Moment hierarchy for the spin-1/2 XY model on the stacked kagome lattice, J = (1, 1)

Spins 1/2 with Pauli matrices X, Y, Z sit on the infinite stacked kagome lattice (identical layers directly above each other). Its 3D cell has three sites (A1 to A3), and A2(0,1,0) is A2 shifted by (0,1,0) cells. Each cell's nine bonds form two symmetry classes:
class 1, J₁ = 1: A1–A2, A1–A2(0,1,0), A1–A3, A1–A3(−1,1,0), A2–A3, A2–A3(−1,0,0) (in a layer, making sheets)
class 2, J₂ = 1: A1–A1(0,0,1), A2–A2(0,0,1), A3–A3(0,0,1) (between layers, making chains)
H = Σ J (XᵢXⱼ + YᵢYⱼ) counts each bond once. Bound the ground-state energy per site, e.

Bounds and proved ranges are rounded outwards (lower ends down, upper ends up). Gaps and percentages come from the printed numbers.

Let t₁, t₂ be the means of ⟨XX + YY⟩ over each class. Then e = 2t₁ + t₂. Averaged over spin rotations about z, a bond has ⟨XX⟩ = ⟨YY⟩ = t/2. Squares give a first bound. Products are symmetrized, so that anticommuting strings cancel, and a string outside H is bounded by ±1.
Call A1 site 0 and A2, A3, A2(0,1,0), A3(−1,1,0), A1(0,0,1), A1(0,0,−1) sites 1 to 6, with T₁ = X₀X₁+X₀X₂+X₀X₃+X₀X₄+Y₀Y₁+Y₀Y₂+Y₀Y₃+Y₀Y₄ and T₂ = X₀X₅+X₀X₆+Y₀Y₅+Y₀Y₆. For V = 8.14 + 0.95 T₁ + T₂,
  0 ≤ V² = 66.2596 + 15.466 T₁ + 16.28 T₂ + 0.9025 T₁² + 1.9 T₁T₂ + T₂².
On average T₁ = 4t₁, T₂ = 2t₂, T₁² ≤ 32 + 4t₁, T₁T₂ ≤ 16 and T₂² ≤ 12, so 65.474 t₁ + 32.56 t₂ ≥ −137.5396.
Multiplying by 0.03055 gives e ≥ −4.20184 + R, with the remainder R = −0.00024 t₁ + 0.0053 t₂ (rounded away from zero). Since t₁ ≤ 2 and t₂ ≥ −2, R ≥ −0.01108. So e ≥ −4.2130.

Any state bounds e from above. These repeat a unit along the given cell vectors, perhaps with commuting or disjoint gates on top, so that interval arithmetic can evaluate them on the infinite lattice.
optimized unit | repeated by | e ≤
six unentangled spins | (1,0,0) (0,1,0) (0,0,2) | −2 + 10⁻⁶
six spins with 18 commuting gates exp(−iθSᶻSᶻ), one a bond, in local axes | (1,0,0) (0,1,0) (0,0,2) | −2.1174
one 12-site cluster | (1,0,0) (0,1,0) (0,0,4) | −2.0892
one 12-site cluster joined by four 3-site gates | (1,0,0) (0,1,0) (0,0,4) | −2.1157

The matrix ⟨P†Q⟩ over any list of operators is positive semidefinite in every state. A ground state averaged over symmetries keeps its energy, so entries can be equated under translations and 24 point operations, and many vanish or coincide by spin symmetries and time reversal. Optimizing over the remaining entries, or moments, is a semidefinite program, whose dual certificate is verified in interval arithmetic. The list is centred on A1, with 1 included, and reach is the sum of an operator's sites' distances from the centre, in bonds. For example, with A1, A2, A1(0,0,1), A3 as sites 0 to 3, the matrix's real part includes
P \ Q | X₀ | X₁ | X₂ | iZ₀Y₂ | iZ₀Y₃
X₀ | 1 | (1/2)t₁ | (1/2)t₂ | (1/2)t₂ | (1/2)t₁
X₁ | (1/2)t₁ | 1 | ⟨X₁X₂⟩ | 0 | 0
X₂ | (1/2)t₂ | ⟨X₁X₂⟩ | 1 | −⟨Z₀Z₂⟩ | 0
iZ₀Y₂ | (1/2)t₂ | 0 | −⟨Z₀Z₂⟩ | 1 | ⟨X₁X₂⟩
iZ₀Y₃ | (1/2)t₁ | 0 | 0 | ⟨X₁X₂⟩ | 1

rung | operators added (how many) | moments | e ≥ | relative gap to −2.1174 | uncertified t₁, t₂ | seconds
1 | X, Y, Z to reach 1 (21); H's own bond strings to reach 1 (12) | 12 | −2.9758 | 41% | −0.78, −1.41 | <0.1
2 | X, Y, Z to reach 2 (75); H's own bond strings to reach 4 (84) | 171 | −2.7261 | 29% | −0.67, −1.39 | 0.1
3 | other Pauli strings on bonds to reach 2 (56) | 221 | −2.4032 | 13% | −0.56, −1.28 | 0.1
4 | products of spins two steps apart to reach 2 (279) | 821 | −2.3526 | 11% | −0.56, −1.24 | 0.8
5 | three-spin products to reach 2 (405) | 821 | −2.3082 | 9.0% | −0.54, −1.23 | 2
6 | X, Y, Z to reach 3 (195); other Pauli strings on bonds to reach 4 (294); three-spin products to reach 3 (1107) | 3045 | −2.2594 | 6.7% | −0.53, −1.19 | 26
Three-spin products live on connected triples.

Starting from rung 5's −2.3082, each group of operators is either dropped or extended by one shell, and the extensions' gains were used to choose rung 6:
operators | e ≥ if dropped | next reach (how many) | moments | e ≥ if extended
X, Y, Z | −2.3082 | 3 (195) | 1667 | −2.2975
H's own bond strings | −2.3164 | 5 (216) | 1533 | −2.3017
other Pauli strings on bonds | −2.3133 | 3 (238) | 1472 | −2.2883
products of spins two steps apart | −2.3395 | 3 (423) | 1426 | −2.3020
three-spin products | −2.3526 | 3 (1107) | 1462 | −2.2672
Dropping three-spin products costs most, 0.0444 or 23% of that rung's gap. Of the extensions that were run, that of three-spin products gains most, 0.041 or 21% of that rung's gap. Adding other Pauli strings on bonds gained 0.3229 at first, but only 0.0051 of that is lost by dropping them now.

Rung 6 raises the −4.2130 worked out above to −2.2594, with a separate certificate that isn't printed. So −2.2594 ≤ e ≤ −2.1174, which is 0.1174 to 0.2594 below the unentangled state's −2. Diagonalizing 15 sites with periods (1,0,1) (1,−1,−1) (0,1,−3) gives an uncertified −1.9556, which the upper bound rules out for the infinite lattice. Minimizing and maximizing a mean under rung 5 and e ≤ −2.1174 bounds it too.
symmetry-averaged mean | rung 6, uncertified | best trial state | proved range
t₁ | −0.533 | −0.504 | −0.621 to −0.389
t₂ | −1.192 | −1.110 | −1.339 to −0.877
XX on A1–A2(0,0,1) (2 steps) | 0.235 | not run | 0.125 to 0.286
XX on A1–A2(1,0,0) (2 steps) | 0.118 | not run | −0.344 to 0.574
XX on A1–A1(1,0,0) (3 steps) | −0.060 | not run | −0.927 to 0.908
XX on A1–A2(1,0,1) (3 steps) | −0.121 | not run | −0.615 to 0.442
XX on A1–A1(1,0,1) (4 steps) | 0.066 | not run | not run

At other values of J₂, rung 5 and a state with commuting gates, its repeating unit and angles chosen afresh for each row, give these bounds, beside the rung's uncertified means:
J₂ | e ≥ | e ≤ | relative gap | t₁ | t₂ | XX on A1–A2(0,0,1)
0.25 | −1.4601 | −1.3189 | 11% | −0.62 | −0.92 | 0.21
0.5 | −1.7162 | −1.5778 | 8.8% | −0.58 | −1.11 | 0.23
0.75 | −2.0050 | −1.8433 | 8.8% | −0.56 | −1.19 | 0.24
1.25 | −2.6188 | −2.3976 | 9.2% | −0.53 | −1.25 | 0.24
1.5 | −2.9339 | −2.6820 | 9.4% | −0.52 | −1.27 | 0.24
2 | −3.5724 | −3.2597 | 9.6% | −0.50 | −1.28 | 0.24